The ground-state spin of spins 1/2 on a polyhedron of 12 triangles and 3 quadrilaterals

All 11 sites have spin s = 1/2. H = Σ J Sᵢ·Sⱼ over 24 bonds:
J = 1 on the path 1–2–…–11, 1–4, 1–6, 2–6, 2–7, 2–9, 2–10, 3–10, 4–6, 4–10, 4–11, 5–8, 6–8, 8–10, 8–11
Without diagonalizing, which total spin from 1/2 to 11/2 has the least energy E(S)? M is the total Sᶻ.

Bounds are rounded outwards (lower ones down, upper ones up). Differences and the percentage come from the printed bounds.

Lieb–Mattis fails on the loop 1–2–6–1, with its 3 antiferromagnetic bonds. A best collinear state turns 2, 4, 8 down and frustrates 1–6, 3–10, 5–6, 6–7, 9–10, 10–11, for an energy −6 + 2×1.5 = −3 and |M| = 5/2. Others tie with it at |M| = 1/2 and 3/2.

S(A) sums the spins on the sites A, and a ⊗ b → c gives the sizes of two spins and of their sum. In a coupled state Sᵢ acts as gᵢS(A) (projection theorem), with g = 1 at first. Joining A to B adds the energy K times the product S(A)·S(B), where K = Σ J gᵢgⱼ over the bonds between them:
  Align S(1,7) to 1: g = 1/2.
  Align S(3,9) to 1: g = 1/2.
  Align S(4,8) to 1: g = 1/2.
  Align S(5,11) to 1: g = 1/2.
  S(3,9) with S₁₀, 1 ⊗ 1/2 → 1/2: product (0.75 − 2 − 0.75)/2 = −1, K = 2×1×(1/2) = 1, energy −1; g scales by (2 − 1)/0.75 = 4/3 and −1/3.
  S(1,7) with S₆, 1 ⊗ 1/2 → 1/2: product (0.75 − 2 − 0.75)/2 = −1, K = 2×1×(1/2) = 1, energy −1; g scales by (2 − 1)/0.75 = 4/3 and −1/3.
  S(1,6,7) with S(3,9,10), 1/2 ⊗ 1/2 → 1: product (2 − 0.75 − 0.75)/2 = 0.25, K = 0, energy 0; g scales by 1/2 and 1/2.
  S(1,3,6,7,9,10) with S₂, 1 ⊗ 1/2 → 1/2: product (0.75 − 2 − 0.75)/2 = −1, K = 4×1×(1/3) + 2×1×(−1/6) = 1, energy −1; g scales by (2 − 1)/0.75 = 4/3 and −1/3.
  S(1,2,3,6,7,9,10) with S(5,11), 1/2 ⊗ 1 → 3/2: product (3.75 − 0.75 − 2)/2 = 0.5, K = 2×1×(−2/9)×(1/2) = −2/9, energy −1/9; g scales by (0.75 + 0.5)/3.75 = 1/3 and 2/3.
  S(1,2,3,5,6,7,9,10,11) with S(4,8), 3/2 ⊗ 1 → 1/2: product (0.75 − 3.75 − 2)/2 = −2.5, K = 4×1×(4/27)×(1/2) + 4×1×(1/3)×(1/2) + 4×1×(−2/27)×(1/2) = 22/27, energy −55/27.
So min E ≤ −3×1 − 1/9 − 55/27 = −139/27, with S = 1/2. A matrix-product state certifies E(1/2) ≤ −5.5723. Any sector with a lower bound above that is out.

Split H − (145/34)M into solvable pieces and their symmetry images, whose minima add up to a lower bound. M′ is a piece's own M:
  (5/34) S₂·S(1,3,7) − (5/17)M′ is least at 1/2 ⊗ 3/2 → 1: (5/34)×(−5/4) − (5/17)×1 = −65/136 [12 images]
  (3/17) S₂·S(1,3,7,9) − (15/34)M′ is least at 1/2 ⊗ 2 → 3/2: (3/17)×(−3/2) − (15/34)×(3/2) = −63/68; likewise S₄·S(1,3,5,11) and S₈·S(5,7,9,11)
  (4/17) S₆·S(1,5,7) − (8/17)M′ is least at 1/2 ⊗ 3/2 → 1: (4/17)×(−5/4) − (8/17)×1 = −13/17; likewise S₁₀·S(3,9,11)
  (13/68) S(1,2,6)² − (39/68)M′ is least at spin 1/2: (13/68)×(3/4) − (39/68)×(1/2) = −39/272 [12 images]
  (4/17) S(6,10)·S(2,4,8) − (6/17)M′ is least at 1 ⊗ 3/2 → 1/2: (4/17)×(−5/2) − (6/17)×(1/2) = −13/17
Bonds in several pieces get their full J: 13/34 + 3/17 + 3×5/34 = 1 on 1–2; 2×13/34 + 4/17 = 1 on 1–6, 2–6 (and bonds equivalent by symmetry). The pieces' fields total 2×39/68 + 8/17 + 2×15/34 + 6×5/17 = 145/34 on 1, 3, 5, 7, 9, 11; 4×39/68 + 15/34 + 6/17 + 4×5/17 = 145/34 on 2, 4, 8; 6×39/68 + 8/17 + 6/17 = 145/34 on 6, 10. Subtract the squares' s(s+1) terms, 351/68. The sum is −12×65/136 − 3×63/68 − 2×13/17 − 12×39/272 − 13/17 − 351/68 = −1203/68, so at M = S, E(S) ≥ −1203/68 + (145/34)S. That reaches −5.5723 at S ≈ 2.84, and excludes S ≥ 7/2.

A moment bound minimizes ⟨H⟩ requiring only ⟨O†O⟩ ≥ 0 for spin polynomials O of a given degree (at degree 3, scalars and vectors on connected sites), and that S² acts as S(S+1) in the moments used. Optimality adds two facts about a sector's lowest state: ⟨[H, Sᵢ·Sⱼ×Sₖ]⟩ = 0, and ⟨[O, [H, O]]⟩ ≥ 0 for O = Σ c Sᵢ·Sⱼ. Certified bounds on E(S) (costs are for S = 1/2), with a dash where one wasn't run:
S | multiplets | degree 1 (10 moments, <0.1 s) ≥ | degree 2 (116, <0.1 s) ≥ | + optimality (116, 0.1 s) ≥ | + degree 3 (618, 1 s) ≥ | trial ≤
1/2 | 132 | −9.3627 | −5.6653 | −5.6247 | −5.5765 | −5.5723
3/2 | 165 | −10.0611 | −5.2791 | −5.2518 | −5.1297 | −5.1165
5/2 | 110 | −10.0558 | −4.5161 | – | – | –
The spins not listed are already excluded.

Degree 1 removes none; degree 2 removes S = 3/2 and 5/2. E(1/2) is enclosed to 0.0042 (0.075% of 5.5723). So the ground state has S = 1/2. The lowest level of another spin lies between −5.1297 + 5.5723 = 0.4426 and −5.1165 + 5.5765 = 0.46 higher. In H − hM, no higher spin crosses before h = 0.4426.

Uncertified, symmetrized ⟨Sᵢ·Sⱼ⟩ at S = 1/2 in the last relaxation (trial state in brackets), for one bond of each symmetry class: −0.33 (−0.33) on 1–2, −0.40 (−0.40) on 1–6, 0.12 (0.13) on 2–6.